The saturation field of the spin-(½, 1) Heisenberg zigzag ladder with unequal legs

Each cell n ∈ ℤ has spins aₙ and bₙ of lengths ½ and 1 (ħ = 1), and

H = H₀ − h Sᶻ_total, with H₀ = Σₙ [−aₙ·bₙ − bₙ·aₙ₊₁ + 2 aₙ·aₙ₊₁ + 0.75 bₙ·bₙ₊₁].

Bracket h_sat, the least h at which the polarized state is a ground state.

Bounds and percentage ranges are rounded outwards (lower ends down, upper ends up), but values after ≈ are rounded to the nearest. Excesses come from the printed numbers.

The polarized state has ⟨H₀⟩ = −2 × 1/2 + 2 × 1/4 + 0.75 × 1 = 0.25 per cell. A magnon (one spin lowered by a step) of momentum k costs an eigenvalue of h + T, where the Hermitian matrix T has

T_aa = 2 cos k, T_bb = −0.5 + 1.5 cos k, T_ab = −0.5√2 (1 + e^(−ik)).

With u = cos k, det(h + T) = h² + 3.5uh − 0.5h + 3u² − 2u − 1. This is h(h + 3) at k = 0 and (h − 2)² at k = π. Over all k, the largest root in h occurs at k ≈ 0.869π. Below it a magnon lowers the energy, so h_sat ≥ h₁ = 16 − 8√3 ≈ 2.14359.

For each spin let ν = s − Sᶻ and β = S⁺/√(2s). Then, summing the quadratic form over sites, H = const + β†(h + T)β + V, with

V = Σₙ [−ν(aₙ)ν(bₙ) − ν(bₙ)ν(aₙ₊₁) + 2 ν(aₙ)ν(aₙ₊₁) + 0.75 ν(bₙ)ν(bₙ₊₁) + (h − 0.5) ν(bₙ)(ν(bₙ) − 1)/2].

Magnons attract through ν(aₙ)ν(bₙ) and ν(bₙ)ν(aₙ₊₁), so h₁ might not suffice.

N magnons that change H₀ by E prove h_sat ≥ −E/N. A site named twice is lowered twice. On Bloch sums of the magnon pairs a₁b₁, a₁b₂, b₁a₂ and b₁a₃ with momentum 0, H₀ changes by [[−1.5, 1.75, 1.75, 0], [1.75, −0.5, 0, 0], [1.75, 0, −1.5, 1.75], [0, 0, 1.75, −0.5]], with lowest level at most −4.1005, so h_sat ≥ 2.0502, not yet above h₁. Each row below limits the span from the first magnon to the last, in sites ordered a₁, b₁, a₂, …, which cramps the larger N.

N | greatest span | states | momentum | mean span | h_sat ≥ | above h₁?
2 | 48 | 97 | 0 | 2.4 | 2.1818 | yes
3 | 24 | 600 | 0.8π | 11.2 | 2.1599 | yes
4 | 12 | 644 | 0 | 8.2 | 2.0771 | no
5 | 8 | 404 | π | 6.3 | 1.8159 | no
6 | 6 | 144 | 0 | 5.3 | 1.4611 | no

The two magnons favour a₁b₁ (30%), b₁a₂ (30%) and a₁b₂ (12%), with the rest spread over other configurations.

From above, H is the sum of the translates of

K = −(1/2) (a₁·b₁ + a₂·b₂) − b₁·a₂ + 2 a₁·a₂ + (3/4) b₁·b₂ − h[(1/2) (aᶻ₁ + aᶻ₂ + bᶻ₁ + bᶻ₂)],

whose polarized state lies below all its states with 1, 2, 3 and 4 magnons beyond h ≈ 2.415, 2.555, 2.167 and 1.277 respectively (no larger number needs more than the highest of these), so h_sat ≤ 2.555. Longer runs of sites, and added terms that cancel between translates, give these upper bounds:

best cluster tried of each length | equal shares | best terms added | excess over 2.1818 | time
a₁…b₂ | 2.555 | 2.50001 | 15% | 0.04 s
a₁…a₃ | 2.558 | 2.40001 | 10% | 0.06 s
a₁…b₃ | 2.735 | 2.354 | 7.9% | 0.1 s
a₁…a₄ | 2.718 | 2.297 | 5.3% | 0.3 s

So 2.1818 ≤ h_sat ≤ 2.297, which exceeds h₁ by 1.7 to 7.2%. The lower bound comes from the row with N = 2 and greatest span 48, and the upper from the row a₁…a₄, by separate certificates that are not printed.

With coupling g on bₙ·bₙ₊₁, the cluster a₁…a₄ confirms each h₁ as h_sat to 0.00001:

g | h₁ | reached at
0.375 | 2 | k = π
1.125 | 3.5 | k = π
1.5 | 5 | k = π
2.25 | 8 | k = π
3 | 11 | k = π